Onsager's bound for 86 ions in a round harmonic trap

86 classical point ions move in three dimensions: 4 of kind A (charge q = 2, stiffness s = 1), 30 of kind B (charge q = 3, stiffness s = 2), 50 of kind C (charge q = 1, stiffness s = 4) and 2 of kind D (charge q = 1, stiffness s = 6). A pair at distance r has the energy qq′/r, and the trap gives each particle qsρ²/2, where ρ is its distance from the centre. A charge 4 of the same sign is fixed at the centre. Enclose the lowest energy E₀.

Bounds are rounded outwards (lower ones down, upper ones up). Percentage gaps come from the printed bounds.

Onsager's idea is to smear each charge over a ball of radius a. By Newton's theorem that can only lower the repulsions, and it adds the self-energy 3q²/(5a). The result is a charged fluid, whose energy is convex in its density, so it can't lie below the fluid's equilibrium.

The fluid. A layer that encloses the charge y balances at ρ³ = y/s, and adds (3/2)(sy²)^(1/3) per unit charge, whose integral is 0.9(sy⁵)^(1/3). Stiffer kinds lie inside, with empty gaps between them.
kind | y | ρ | energy
D | 4 to 6 | 0.874 to 1 | 15.9
C | 6 to 56 | 1.145 to 2.41 | 1142.7
B | 56 to 146 | 3.037 to 4.179 | 3660.8
A | 146 to 154 | 5.266 to 5.36 | 338.8
The total is 5158.2.

Smearing also raises a particle's trap energy by (3/10)qsa². The two costs are least at a³ = q/s, when the ball has the fluid's density, and then total 0.9q²/a. The table uses the unrounded a.
kind | a | cost each | cost in all
A | 1.2599 | 2.85732 | 11.4
B | 1.1447 | 7.076 | 212.3
C | 0.63 | 1.42866 | 71.4
D | 0.5503 | 1.63541 | 3.3
Subtracting 298.4 gives E₀ ≥ 4859.8.

The best of 300 numerical descents gives 4859.8 ≤ E₀ ≤ 4885.9. Its particles lie at these ρ:
kind | fluid | crystal | 2a | median distance to the nearest particle of any kind
A | 5.27–5.36 | 4 at 5.16 | 2.52 | 2.65
B | 3.04–4.18 | 30 at 3.57–3.61 | 2.29 | 1.78
C | 1.14–2.41 | 6 at 1.26–1.30, 44 at 1.77–2.14 | 1.26 | 1.01
D | 0.87–1.00 | 2 at 0.97 | 1.10 | 1.08

Overlapping balls account for 1.0% of the gap (uncertified, from unrounded values): 6 BB pairs within 2.29, the closest at 2.19 (under 0.1%); 12 BC pairs within 1.77, the closest at 1.69 (under 0.1%); 144 CC pairs within 1.26, the closest at 0.95 (1.0%) and 6 CD pairs within 1.18, the closest at 1.08 (under 0.1%). The rest is the smeared crystal's energy above the fluid's. Relative to the correlation energy, 272.3, by which the crystal undercuts the 5158.2 of the fluid, the gap is 9.6%. Other shapes, each at its best size, do no better:
smearing | lower bound | gap
hollow spheres | 4844.9 | 15%
Gaussian clouds | 4849.7 | 13%
balls of one radius, 0.945 | 4836.4 | 18%

By the virial theorem the trap holds a third of E₀, so in any ground state its energy is between 1619.9 and 1628.7.